Slowest relaxation of recombination at two loci

N particles react by
A + E ⇌ B + D, k = 9 forward, 1 back
A + F ⇌ C + D, k = 2 forward, 1 back
B + F ⇌ C + E, k = 2 forward, 9 back
at rates k·nn′/N, or k·n(n − 1)/N for like reactants. Bound the master equation's least nonzero decay rate Δ, over all compositions, as N → ∞.

All bounds are rounded outwards (lower ones down, upper ones up). The percentage width comes from the printed bounds.

Write dp/dt = −Hp/N. Detailed balance holds at A:B:C:D:E:F = 1:3:2:3:1:3, so H is similar to a sum of positive terms hᵢⱼ, one for each pair of particles. It conserves n(B) + n(C) − n(D), n(B) + n(E) and n(C) + n(F). Two particles: H = [[9,−1], [−9,1]] on AE,BD; H = [[2,−1], [−2,1]] on AF,CD; H = [[2,−9], [−2,9]] on BF,CE; and H = 0 on any other pair. So a pair term has norm 11.

Upper bounds. The fractions obey a′ = −9ae − 2af + bd + cd, b′ = 9ae − bd − 2bf + 9ce, c′ = 2af + 2bf − cd − 9ce, d′ = 9ae + 2af − bd − cd, e′ = −9ae + bd + 2bf − 9ce, f′ = −2af − 2bf + cd + 9ce. Near an equilibrium, linear observables are eigenfunctions up to an error of order 1/√N, so each nonzero eigenvalue x of the linearized dynamics is at least Δ. Among the species present, its matrix is minus the Jacobian. For absent species it is instead minus the rate matrix of one such particle in that background, which counts as lost when a reaction leaves two of them. A search for equilibria with low x gave these examples. By composition A:B:C:D:E:F,
0:1:0:0:0:0 has [[0,0,0,0,0,0], [0,0,0,0,0,0], [0,0,0,0,0,0], [0,0,0,1,0,0], [0,0,0,0,0,0], [0,0,0,0,0,2]], x⁴(x − 1)(x − 2) = 0, so Δ ≤ 1.
0:0:1:0:0:0 has [[0,0,0,0,0,0], [0,0,0,0,0,0], [0,0,0,0,0,0], [0,0,0,1,0,0], [0,0,0,0,9,0], [0,0,0,0,0,0]], x⁴(x − 1)(x − 9) = 0, so Δ ≤ 1.
0:0:0:1:0:0 has [[0,0,0,0,0,0], [0,1,0,0,0,0], [0,0,1,0,0,0], [0,0,0,0,0,0], [0,0,0,0,0,0], [0,0,0,0,0,0]], x⁴(x − 1)² = 0, so Δ ≤ 1.
1:0:0:18:0:0 has [[0,0,0,0,0,0], [0,18,0,0,−9,0], [0,0,18,0,0,−2], [0,0,0,0,0,0], [0,−18,0,0,9,0], [0,0,−18,0,0,2]]/19, x⁴(19x − 20)(19x − 27) = 0, so Δ ≤ 20/19.
0:1:1:0:0:0 has [[0,0,0,0,0,0], [0,0,0,0,0,0], [0,0,0,0,0,0], [0,0,0,2,0,0], [0,0,0,0,9,−2], [0,0,0,0,−9,2]]/2, x⁴(x − 1)(2x − 11) = 0, so Δ ≤ 1.
1:18:12:0:0:0 has [[0,0,0,0,0,0], [0,0,0,0,0,0], [0,0,0,0,0,0], [0,0,0,30,−9,−2], [0,0,0,−18,117,−36], [0,0,0,−12,−108,38]]/31, x⁴(31x² − 185x + 162) = 0, so Δ ≤ 1.067.

Lower bounds. H² sums products of pair terms that coincide (≥ 0), share one particle (T) or are disjoint (R ≥ 0). If T + tR ≥ κH for n particles and some fixed t, averaging over the n-subsets of N particles gives T + tR(n − 3)/(N − 3) ≥ κH(N − 2)/(n − 2). For large N the left side is at most H², so Δ ≥ κ/(n − 2). For n = 3, κ is the least generalized eigenvalue away from the zero mode. On the classes of connected states on which H acts, leaving out repeated spectra:
AAE,ABD: H = [[18,−1], [−18,1]], T = [[162,−9], [−162,9]], κ = 9
AAF,ACD: H = [[4,−1], [−4,1]], T = [[8,−2], [−8,2]], κ = 2
ABE,BBD: H = [[9,−2], [−9,2]], T = [[9,−2], [−9,2]], κ = 1
ABF,ACE,BCD: H = [[4,−9,−1], [−2,18,−1], [−2,−9,2]], T = [[8,−90,6], [−20,162,−8], [12,−72,2]], 3κ² − 24κ − 28 = 0, κ = (12 − 2√57)/3
AEF,BDF,CDE: H = [[11,−1,−1], [−9,3,−9], [−2,−2,10]], T = [[36,−2,−9], [−18,4,−9], [−18,−2,18]], 6κ² − 29κ + 27 = 0, κ = (29 − √193)/12
That proves nothing.
For n = 4, t = 1, κ is the least generalized eigenvalue away from the zero mode. On the worst classes of connected states on which H acts, leaving out repeated spectra:
AAAF,AACD: H = [[6,−1], [−6,1]], T + R = [[24,−4], [−24,4]], κ = 4
AABF,AACE,ABCD: H = [[6,−9,−1], [−2,27,−1], [−4,−18,2]], T + R = [[24,−180,4], [−40,486,−17], [16,−306,13]], 4κ² − 79κ + 124 = 0, κ = (79 − 3√473)/8
AACF,ACCD: H = [[4,−2], [−4,2]], T + R = [[12,−6], [−12,6]], κ = 3
AAEE,ABDE,BBDD: H = [[36,−1,0], [−36,10,−4], [0,−9,4]], T + R = [[972,−36,4], [−1296,72,−16], [324,−36,12]], κ² − 30κ + 72 = 0, κ = 15 − 3√17
AAEF,ABDF,ACDE,BCDD: H = [[22,−1,−1,0], [−18,5,−9,−2], [−4,−2,19,−2], [0,−2,−9,4]], T + R = [[314,−15,−29,4], [−270,27,−81,6], [−116,−18,209,−22], [72,6,−99,12]], 35κ³ − 895κ² + 5745κ − 2637 = 0, κ = 0.4967
AAFF,ACDF,CCDD: H = [[8,−1,0], [−8,3,−4], [0,−2,4]], T + R = [[48,−8,4], [−64,16,−16], [16,−8,12]], κ² − 9κ + 16 = 0, κ = (9 − √17)/2
ABBE,BBBD: H = [[9,−3], [−9,3]], T + R = [[18,−6], [−18,6]], κ = 2
ABBF,ABCE,BBCD: H = [[6,−9,−1], [−4,18,−2], [−2,−9,3]], T + R = [[24,−108,12], [−48,189,−18], [24,−81,6]], 4κ² − 39κ − 36 = 0, κ = (39 − 3√233)/8
ABCF,ACCE,BCCD: H = [[4,−18,−2], [−2,27,−1], [−2,−9,3]], T + R = [[28,−342,10], [−38,486,−16], [10,−144,6]], 2κ² − 37κ + 17 = 0, κ = (37 − 3√137)/4
ABEF,ACEE,BBDF,BCDE: H = [[13,−18,−2,−1], [−2,36,0,−1], [−9,0,6,−9], [−2,−18,−4,11]], T + R = [[107,−666,−14,15], [−74,972,8,−35], [−63,324,26,−45], [30,−630,−20,65]], 27κ³ − 975κ² + 6825κ − 13325 = 0, κ = 3.779
ABFF,ACEF,BCDF,CCDE: H = [[8,−9,−1,0], [−4,20,−1,−2], [−4,−9,4,−18], [0,−2,−2,20]], T + R = [[48,−144,0,36], [−64,254,−6,−56], [0,−54,30,−216], [16,−56,−24,236]], 17κ³ − 449κ² + 3276κ − 4608 = 0, κ = 1.837
ADEF,BDDF,CDDE: H = [[11,−2,−2], [−9,4,−9], [−2,−2,11]], T + R = [[47,−6,−20], [−27,10,−18], [−20,−4,38]], 13κ² − 95κ + 154 = 0, κ = (95 − 3√113)/26
AEFF,BDFF,CDEF: H = [[13,−1,−1], [−9,5,−9], [−4,−4,10]], T + R = [[80,−4,−11], [−36,16,−27], [−44,−12,38]], 7κ² − 67κ + 142 = 0, κ = (67 − 3√57)/14
That proves nothing.

Lower bounds on Δ as n grows. Knabe's version uses only the n-particle gap ε and the pair term's norm, and the other columns are κ/(n − 2):
n | largest matrix | gap ε of H ≥ | Knabe (ε − 11)/(n − 2) | t = 0 | t = 1 | t = 100 | seconds
3 | 3 | 4 | none | fails (≈ −1.0) | fails (≈ −1.0) | fails (≈ −1.0) | 0.03
4 | 4 | 5 | none | fails (≈ −0.42) | fails (≈ −0.42) | fails (≈ −0.42) | 0.08
5 | 5 | 6 | none | fails (≈ −0.066) | fails (≈ −0.066) | fails (≈ −0.066) | 0.1
7 | 8 | 8 | none | 0.332 | 0.332 | 0.332 | 1
10 | 14 | 11 | none | 0.582 | 0.582 | 0.582 | 4

So 0.582 ≤ Δ ≤ 1, a width of 42% of the upper bound. A worst state (uncertified) at n = 10, t = 100 has mean composition 4:70:17:6:<1:3%, against 0:100:0:0:0:0% for the nearest tied best equilibrium above.